Four electrons on a ring with a lattice of two wells

Four electrons (ħ = m = 1) move in the continuum on a ring of circumference 12, with −6 ≤ x ≤ 6, in the potential v(x) = −0.5 cos(πx/3). They have the softened Coulomb repulsion w(r) = 2/√(r² + 0.0625) along the chord r = (12/π)|sin(πΔx/12)|. E is the lowest singlet without flux. What does a flux Φ of half a quantum do?

Bounds, including those on w and one-electron levels, are rounded outwards (lower ones down, upper ones up). Gaps come from the printed numbers.

The lowest one-electron levels are:
Φ | orbital | free wavenumber | energy to first order in v | certified at least
0 | 1 | 0 | 0 + 0 | −0.179
0 | 2, 3 | ±(1/6)π | 0.137 + 0 ± 0.250 | −0.159, 0.317
0 | 4, 5 | ±(1/3)π | 0.548 + 0 ± 0 | 0.510, 0.688
0 | 6, 7 | ±(1/2)π | 1.234 + 0 ± 0 | 1.250, 1.274
½ | 1, 2 | ±(1/12)π | 0.034 + 0 ± 0 | −0.169, −0.169
½ | 3, 4 | ±(1/4)π | 0.308 + 0 ± 0 | 0.386, 0.386
Dropping w gives E ≥ −2 × 0.179 − 2 × 0.159 = −0.676, and w ≥ w(12/π) ≥ 0.522 for each of six pairs raises that to 2.456.

A preliminary trial state gives E ≤ 5.17. Bazley's inequality w ≥ P[P(w + c)⁻¹P]⁻¹P − c holds for any projection P and shift c > 0. If P keeps the orbital products with energy under the cutoff 5.17 + 6c, all others stay at or above 5.17, and a finite matrix gives the bound. Projected singly, the pairs in the orbitals (1,1,2,2), even or odd under exchange, would trade means for harmonic means:
pair | number | ⟨w⟩ | 1/⟨1/(w + 0.5)⟩ − 0.5
(1,1) even | 1 | 1.730 | 0.982
(1,2) odd | 3 | 1.775 − 1.214 ≈ 0.561 | 0.557
(1,2) even | 1 | 1.775 + 1.214 ≈ 2.989 | 2.042
(2,2) even | 1 | 1.826 | 1.006
First order is about −0.676 + 1.730 + 3 × 0.561 + 2.989 + 1.826 ≈ 7.552. The cutoff 8.17 keeps 1457 singlets and gives 5.060. The best trial state's main configurations in the first eight orbitals have these uncertified weights.
orbitals | energy | in that matrix's lowest state | in the best trial state
(2,2,3,3) | −2 × 0.159 + 2 × 0.317 = 0.316 | 0.2057 | 0.2016
(1,1,2,2) | −2 × 0.179 − 2 × 0.159 = −0.676 | 0.1894 | 0.1863
(1,2,2,5) | −0.179 − 2 × 0.159 + 0.688 = 0.191 | 0.1340 | 0.1345
(1,2,3,4) | −0.179 − 0.159 + 0.317 + 0.510 = 0.489 | 0.0998 | 0.0989
(1,1,4,4) | −2 × 0.179 + 2 × 0.510 = 0.662 | 0.0772 | 0.0762
(1,1,5,5) | −2 × 0.179 + 2 × 0.688 = 1.018 | 0.0451 | 0.0456
(1,1,2,6) | −2 × 0.179 − 0.159 + 1.250 = 0.733 | 0.0418 | 0.0431
all others | – | 0.2070 | 0.2138

Rayleigh–Ritz gives upper bounds, and gaps are relative to w's effect, 5.74.
c | cutoff | states | lower | upper | gap | time
0.5 | 8.17 | 1457 | 5.0605 | 5.0672 | 0.12% | 1.2 s
At the fixed cutoff 8.17, c = 0.025 gives 5.0592, c = 0.25 gives 5.0599, c = 0.5 gives 5.0605 and c = 0.55 gives only the omitted states' 8.17 − 6 × 0.55 = 4.87. Altogether 5.0605 ≤ E ≤ 5.0672.

The same method encloses the other states.
state | bound without w | main orbitals and weight | lower | upper | minus E
lowest triplet at Φ = 0 | −0.200 | (1,1,2,3), 37% | 5.0534 | 5.0622 | [−0.0138, 0.0017]
lowest quintet at Φ = 0 | 0.489 | (1,2,3,4), 89% | 5.1743 | 5.1768 | [0.1071, 0.1163]
lowest singlet at Φ = ½ | −0.676 | degenerate | 5.0326 | 5.0386 | [−0.0346, −0.0219]
lowest triplet at Φ = ½ | −0.121 | degenerate | 5.0857 | 5.0952 | [0.0185, 0.0347]
lowest quintet at Φ = ½ | 0.434 | degenerate | 5.0940 | 5.0964 | [0.0268, 0.0359]
The flux lowers the ground state by between 0.0148 and 0.0296. The ground state is a triplet or singlet at Φ = 0 and a singlet at Φ = ½.

Other repulsions give:
w | ground state at Φ = 0 | at Φ = ½ | shift
0.2/√(r² + 0.0625) | singlet [0.094, 0.114] | singlet [0.090, 0.109] | [−0.024, 0.015]
0.5/√(r² + 0.0625) | singlet [1.122, 1.158] | singlet [1.110, 1.146] | [−0.048, 0.024]
1/√(r² + 0.0625) | singlet [2.584, 2.619] | singlet [2.561, 2.594] | [−0.058, 0.010]
3/√(r² + 0.0625) | triplet [7.3100, 7.3142] | singlet [7.3040, 7.3062] | [−0.0102, −0.0038]